The vorticity at which a superconducting disc nucleates in a non-uniform field

The linearized Ginzburg–Landau operator H = (−i∇ − A)² acts on the continuum disc r < 1, with ∂ψ/∂r = 0 at r = 1. The field is B = 8 + 4r², so A_φ = 4r + r³. Which angular factor e^(imφ) has the lowest level E, and what is E?

Bounds are rounded outwards (lower ones down, upper ones up). Gaps come from the printed numbers.

The enclosed flux is Φ = 4r² + r⁴ quanta, and sector m has the potential (m − Φ)²/r². Since 0 ≤ Φ ≤ 5, any m < 0 or m > 5 has a higher potential everywhere than the nearer of those two, and can't be lowest. Put x = r² and write the radial function as r^|m| f(x). For f > 0 obeying the boundary conditions, a sector's lowest level lies within the range of Hf/f (Barta). When its numerator and denominator are expanded in x^j(1 − x)^(n − j), with n the larger degree, Hf/f is a weighted mean of the ratios of their coefficients. Numerical solutions suggest separating the sectors at 5.18.

m = 2: Hf = −4x f″ − 12f′ − (16 − 12x − 8x² − x³)f, with f′(1) = −f(1).
  f = 108 − 189x + 162x² − 76x³ + 20x⁴ − 2x⁵, f′ = −189 + 324x − 228x² + 80x³ − 10x⁴,
  Hf/f = (540 − 864x + 564x² − 164x³ + 155x⁴ − 174x⁵ + 60x⁶ + 4x⁷ − 2x⁸)/(108 − 189x + 162x² − 76x³ + 20x⁴ − 2x⁵).
The ratios are 540/108 ≈ 5.000, 3456/675 ≈ 5.120, 9636/1863 ≈ 5.172, 15316/2975 ≈ 5.148, 15355/3015 ≈ 5.093, 10086/1991 ≈ 5.066, 4264/839 ≈ 5.082, 1058/207 ≈ 5.111, 119/23 ≈ 5.174, all below 5.18.

m = 0: Hf = −4x f″ − 4f′ + (16x + 8x² + x³)f, with f′(1) = 0.
  f = 3 − 4x + 2x², f′ = −4 + 4x,
  Hf/f = (16 + 16x − 40x² + 3x³ + 12x⁴ + 2x⁵)/(3 − 4x + 2x²).
The ratios are 16/3 ≈ 5.33, 96/11 ≈ 8.73, 184/16 ≈ 11.50, 139/12 ≈ 11.58, 42/5 ≈ 8.40, 9/1 ≈ 9.00, all above 5.18.

m = 1: Hf = −4x f″ − 8f′ − (8 − 14x − 8x² − x³)f, with f′(1) = −½f(1).
  f = 8 − 15x + 15x² − 8x³ + 2x⁴, f′ = −15 + 30x − 24x² + 8x³,
  Hf/f = (56 − 128x + 118x² + 2x³ − 23x⁴ − 21x⁵ + 8x⁶ + 2x⁷)/(8 − 15x + 15x² − 8x³ + 2x⁴).
The ratios are 56/8 ≈ 7.0000, 264/41 ≈ 6.4390, 526/93 ≈ 5.6559, 632/122 ≈ 5.1803, 565/100 ≈ 5.6500, 358/51 ≈ 7.0196, 119/15 ≈ 7.9333, 14/2 ≈ 7.0000, all above 5.18.

m = 3: Hf = −4x f″ − 16f′ − (24 − 10x − 8x² − x³)f, with f′(1) = −(3/2)f(1).
  f = 318 − 580x + 501x² − 246x³ + 70x⁴ − 9x⁵, f′ = −580 + 1002x − 738x² + 280x³ − 45x⁴,
  Hf/f = (1648 − 2940x + 2432x² − 1248x³ + 728x⁴ − 551x⁵ + 224x⁶ − 2x⁷ − 9x⁸)/(318 − 580x + 501x² − 246x³ + 70x⁴ − 9x⁵).
The ratios are 1648/318 ≈ 5.182, 10244/1964 ≈ 5.216, 27996/5345 ≈ 5.238, 43892/8388 ≈ 5.233, 43428/8315 ≈ 5.223, 27909/5339 ≈ 5.227, 11343/2172 ≈ 5.222, 2661/513 ≈ 5.187, 282/54 ≈ 5.222, all above 5.18.

m = 4: Hf = −4x f″ − 20f′ − (32 − 8x − 8x² − x³)f, with f′(1) = −2f(1).
  f = 8 − 16x + 14x² − 6x³ + x⁴, f′ = −16 + 28x − 18x² + 4x³,
  Hf/f = (64 − 96x − 8x² + 56x³ + 16x⁴ − 26x⁵ + 2x⁶ + x⁷)/(8 − 16x + 14x² − 6x³ + x⁴).
The ratios are 64/8 ≈ 8.00, 352/40 ≈ 8.80, 760/86 ≈ 8.84, 816/104 ≈ 7.85, 480/77 ≈ 6.23, 182/35 ≈ 5.20, 54/9 ≈ 6.00, 9/1 ≈ 9.00, all above 5.18.

m = 5: Hf = −4x f″ − 24f′ − (40 − 6x − 8x² − x³)f, with f′(1) = −(5/2)f(1).
  f = 20 − 38x + 27x² − 7x³, f′ = −38 + 54x − 21x²,
  Hf/f = (112 + 128x − 476x² + 158x³ + 136x⁴ − 29x⁵ − 7x⁶)/(20 − 38x + 27x² − 7x³).
The ratios are 112/20 ≈ 5.60, 800/82 ≈ 9.76, 1844/137 ≈ 13.46, 1774/121 ≈ 14.66, 714/61 ≈ 11.70, 125/17 ≈ 7.35, 22/2 ≈ 11.00, all above 5.18.

So the ground state has m = 2. Polynomials fitted to flatten Hf/f about the numerical energies, checked exactly, for it and for m = 3, which lies about 0.104 higher:
degree | E ≥ | E ≤ | m = 3 level ≥ | ≤ | E's gap/splitting | seconds
3 | 4.1 | 6.0 | 3.9 | 6.3 | 18 | 0.01
4 | 5.04 | 5.18 | 5.12 | 5.31 | 1.3 | 0.01
6 | 5.11409 | 5.11505 | 5.2183 | 5.2194 | 0.0092 | 0.02
8 | 5.1145619 | 5.1145672 | 5.2188639 | 5.2188676 | 5.1e-5 | 0.03
11 | 5.1145645178 | 5.1145645200 | 5.21886574794 | 5.21886574883 | 2.1e-8 | 0.04

The candidate sectors' lowest levels are about 7.892 (m = 0), 6.385 (m = 1), 5.115 (m = 2), 5.219 (m = 3), 7.127 (m = 4) and 11.003 (m = 5). The commutator bound H ≥ B would claim 8, which is false here: it omits a boundary term.

The lowest sector as B is scaled:
factor | m | lower | upper
0.3 | 0 | 0.9572 | 0.9573
0.55 | 1 | 2.3343 | 2.3344
0.85 | 2 | 4.0705 | 4.0706
1 | 2 | 5.1145 | 5.1146
1.1 | 3 | 5.5856 | 5.5857